First stop band for sound in a laminate of four layers

Longitudinal waves cross an infinite laminate of period 1, obeying −(p u′)′ = λ w u with λ = (2πν)². Its layers have thicknesses d = 0.3, 0.4, 0.1 and 0.2, moduli p = 5, 2, 4 and 2, and densities w = 8, 12, 1.5 and 5. Bound the frequencies ν₁ and ν₂ at the edges of the first gap.

Bounds are rounded outwards (lower ones down, upper ones up). Percentages come from the printed numbers, and those after “at least” are rounded down.

The edges are the two lowest antiperiodic eigenvalues λⱼ = 1/xⱼ, and by Hadamard's theorem the period's transfer matrix has (2 + tr T)/4 = Π(1 − λxⱼ). A layer with r = d/p, m = wd and φ² = λrm multiplies (u, pu′) by [[cos φ, r sin φ/φ], [−λm sin φ/φ, cos φ]]. The running product T is a power series with exact rational coefficients, shown here cut short and rounded:

through layer | r | m | T₁₁ | T₁₂ | T₂₁ | T₂₂
1 | 0.06 | 2.4 | 1 − 0.072λ + 0.000864λ² | 0.06 − 0.00144λ | −2.4λ + 0.0576λ² | 1 − 0.072λ + 0.000864λ²
2 | 0.2 | 4.8 | 1 − 1.032λ + 0.162144λ² | 0.26 − 0.07664λ | −7.2λ + 2.3232λ² | 1 − 0.84λ + 0.126816λ²
3 | 0.025 | 0.15 | 1 − 1.2139λ + 0.22227λ² | 0.285 − 0.098143λ | −7.35λ + 2.4916λ² | 1 − 0.880875λ + 0.13991λ²
4 | 0.1 | 1 | 1 − 1.9989λ + 0.54479λ² | 0.385 − 0.20215λ | −8.35λ + 4.0896λ² | 1 − 1.2159λ + 0.28727λ²

The full, unrounded product has
(2 + tr T)/4 ≈ 1 − 0.8036875 λ + 0.208014 λ² − 0.0211480 λ³ + 0.00114543 λ⁴ − 3.85296×10⁻⁵ λ⁵ + …

The xⱼ are the Green's operator's eigenvalues, all positive, and Newton's identities give its traces sₙ = Σ xⱼⁿ:
s₁ = Σr Σm/4 = 0.385×8.35/4 = 0.8036875
s₂ ≈ 0.8036875 s₁ − 0.208014 × 2 ≈ 0.229886
s₃ ≈ 0.8036875 s₂ − 0.208014 s₁ + 0.0211480 × 3 ≈ 0.0810223
s₄ ≈ 0.8036875 s₃ − 0.208014 s₂ + 0.0211480 s₁ − 0.00114543 × 4 ≈ 0.0297118
s₅ ≈ 0.8036875 s₄ − 0.208014 s₃ + 0.0211480 s₂ − 0.00114543 s₁ + 3.85296×10⁻⁵ × 5 ≈ 0.0111589

Since x₁ ≤ s₁, ν₁ ≥ 0.177 (Lyapunov, Krein). The ratio sₙ/sₙ₋₁ bounds x₁ from below, being a weighted mean of the xⱼ. Likewise the roots of (s₃ − xs₂)(s₅ − xs₄) = (s₄ − xs₃)² are Ritz values, and bound x₁ and x₂ from below. From these s₂ to s₅, x² − 0.59446x + 0.080269 ≈ 0, so x₁ ≥ 0.38710 and x₂ ≥ 0.207. Each leaves less of s₅ for the other: x₁⁵ + x₂⁵ ≤ s₅, with x₂ ≤ x₁, gives x₁ ≤ 0.40413 and x₂ ≤ 0.301. The exact traces confirm all four. Without rounding, in terms of ν = 1/(2π√x), and ending at other traces, against a true gap of about 0.057693 (uncertified, from the roots of 2 + tr T):

last trace | ν₁ | ν₂ | share of the gap proved
1 | ≥ 0.177 | ≥ 0.251 | none
2 | [0.229, 0.298] | ≥ 0.273 | none
3 | [0.241, 0.269] | ≥ 0.275 | 10.4%
4 | [0.247, 0.262] | [0.279, 0.658] | 29.5%
5 | [0.2503, 0.2559] | [0.290, 0.350] | 59.1%
6 | [0.25222, 0.25294] | [0.304, 0.315] | 88.5%
7 | [0.252484, 0.252550] | [0.3093, 0.3108] | 98.4%
8 | [0.2525087, 0.2525146] | [0.31009, 0.31029] | 99.8%
9 | [0.2525109, 0.2525115] | [0.310189, 0.310215] | 99.97%

Nine traces take 40 ms and forbid 0.2525115 < ν < 0.310189, a band 21% as wide as its central frequency. By their upper bounds, the two edges supply at least 49% and 32% of s₁, and 77% and 22% of s₃. The travel time is Σ√(rm) ≈ 0.379 + 0.980 + 0.0612 + 0.316, so Bragg's condition gives ν ≈ 0.288, inside the gap.